The Ising ferromagnet in a field on a three-dimensional net with coordination 4 and 6, from its Lee–Yang zeros

The infinite net has sites A and B in each cell (r₁,r₂,r₃). The bonds are A–A(1,0,0), A–B, A–B(0,−1,0), A–B(0,0,−1), A–B(0,−1,−1) and their translates, where a bare letter means cell 0. Relative to all spins up, each bond of unlike spins has weight u = e^(−2βJ) = 3/4, and each down spin z = e^(−2βh) = 2/3. Bound p = lim (ln Z)/N per site.

Bounds, including that on the zeros' angle, are rounded outwards (lower ones down, upper ones up). Gaps come from the printed numbers.

By Lee and Yang all zeros lie at z = e^(iθ), so p is the mean of g(x) = ½ ln(1/9 + (2/3)x) over x = 2 − 2cos θ in [0, 4], and g's derivatives alternate in sign. The cluster expansion p = Σ bₖzᵏ gives cₖ = ⟨cos kθ⟩ = −k bₖ, and then ⟨x⟩ = 2 − 2c₁, ⟨x²⟩ = 6 − 8c₁ + 2c₂, and so on.

A cell has one site of coordination 4 and one site of coordination 6, five bonds, no triangles and two four-rings. Expanding the density of down spins on Weitz's tree of self-avoiding walks gives, per cell of two sites:
2b₁ = u⁴ + u⁶, so c₁ ≈ −0.2472
2b₂ = (7/2)u⁸ − 3u¹⁰ − (3/2)u¹², so c₂ ≈ −0.1339
2b₃ = 6u¹⁰ − (5/3)u¹² − 21u¹⁴ + 14u¹⁶ + (10/3)u¹⁸, so c₃ ≈ −0.1050
2b₄ = 6u¹² + 32u¹⁴ − (537/4)u¹⁶ + 81u¹⁸ + (177/2)u²⁰ − 65u²² − (35/4)u²⁴, so c₄ ≈ −0.05456
2b₅ = 9u¹⁴ + 98u¹⁶ − 296u¹⁸ − (1604/5)u²⁰ + 1474u²² − 1020u²⁴ − 264u²⁶ + 295u²⁸ + (126/5)u³⁰, so c₅ ≈ −0.02878
2b₆ = 16u¹⁶ + 194u¹⁸ − 55u²⁰ − 3856u²² + (52249/6)u²⁴ − 1929u²⁶ − (20981/2)u²⁸ + 8616u³⁰ + 187u³² − 1314u³⁴ − 77u³⁶, so c₆ ≈ −0.001487
The next cₖ are about 0.0104, 0.0215, 0.0232.

For k = 0, 1, …, the moments mₖ = ⟨xᵏ⟩ begin 1, 10217/4096, then about 7.70966, 26.0185, 91.7562, 332.094. The means of (4 − x)xᵏ begin 6167/4096, then about 2.26788, 4.82009, 12.3179, 34.9308. These means, and the rules and series below, use the unrounded cₖ.

A Gauss, Radau or Lobatto rule replaces the spectrum by a few weighted nodes with the same moments up to order K, fixing none, one or both ends of x's range as nodes. The others are the roots of a polynomial that is orthogonal under the weight which vanishes at those ends. The rule integrates a Hermite interpolant of g, whose remainder has one sign, so rules with a node at 0 give lower bounds and the others upper bounds.
K = 1: Lobatto gives 0.3764 g(0) + 0.6236 g(4) ≈ −0.414 + 0.319, so p ≥ −0.095.
   Gauss gives g(2.494), so p ≤ 0.287.
K = 2: Radau gives 0.1930 g(0) + 0.8070 g(3.091) ≈ −0.2120 + 0.3129, so p ≥ 0.100.
   Radau gives 0.6038 g(1.506) + 0.3962 g(4) ≈ 0.0329 + 0.2024, so p ≤ 0.236.
K = 3: Lobatto gives 0.10964 g(0) + 0.56921 g(2.1254) + 0.32115 g(4) ≈ −0.1205 + 0.1207 + 0.1641, so p ≥ 0.164.
   Gauss, from the roots of x² − 4.56253x + 3.67105, gives 0.4139 g(1.043) + 0.58606 g(3.5195) ≈ −0.0445 + 0.2635, so p ≤ 0.219.
K = 4: Radau, from the roots of x² − 5.178x + 5.574, gives 0.06589 g(0) + 0.4314 g(1.526) + 0.5027 g(3.652) ≈ −0.0724 + 0.0261 + 0.2349, so p ≥ 0.188.
   Radau, from the roots of x² − 3.6022x + 2.2245, gives 0.3031 g(0.7914) + 0.4482 g(2.811) + 0.2487 g(4) ≈ −0.068 + 0.154 + 0.127, so p ≤ 0.213.

Gaps are relative to the last row's midpoint, p ≈ 0.208.
K | p ≥ | p ≤ | gap/p
5 | 0.199 | 0.211 | 5.8%
6 | 0.2037 | 0.2091 | 2.6%
7 | 0.2059 | 0.2086 | 1.3%
8 | 0.2070 | 0.2084 | 0.67%
9 | 0.20756 | 0.20820 | 0.31%
These rules and 9 exact moments took 4 s. Up to K = 1 the lower rules don't beat the trivial p ≥ 0. The cluster expansion begins with about 0.1648 + 0.02976 + 0.01037 + 0.002694 ≈ 0.2076. Over a range of z, K = 8 gives:
z | p ≥ | p ≤
1/10 | 0.025425 | 0.025426
1/4 | 0.066589 | 0.066590
1/2 | 0.14561 | 0.14576
2/3 | 0.2070 | 0.2084
3/4 | 0.2401 | 0.2431
9/10 | 0.300 | 0.312

The magnetization is M = ⟨(5/9)/(1/9 + (2/3)x)⟩. That function's derivatives have the opposite signs, so the K = 9 rules swap sides and give 0.463 ≤ M ≤ 0.474. The lowest node of the upper rule for p, x = 0.388, proves that zeros come within 0.634 radians of z = 1.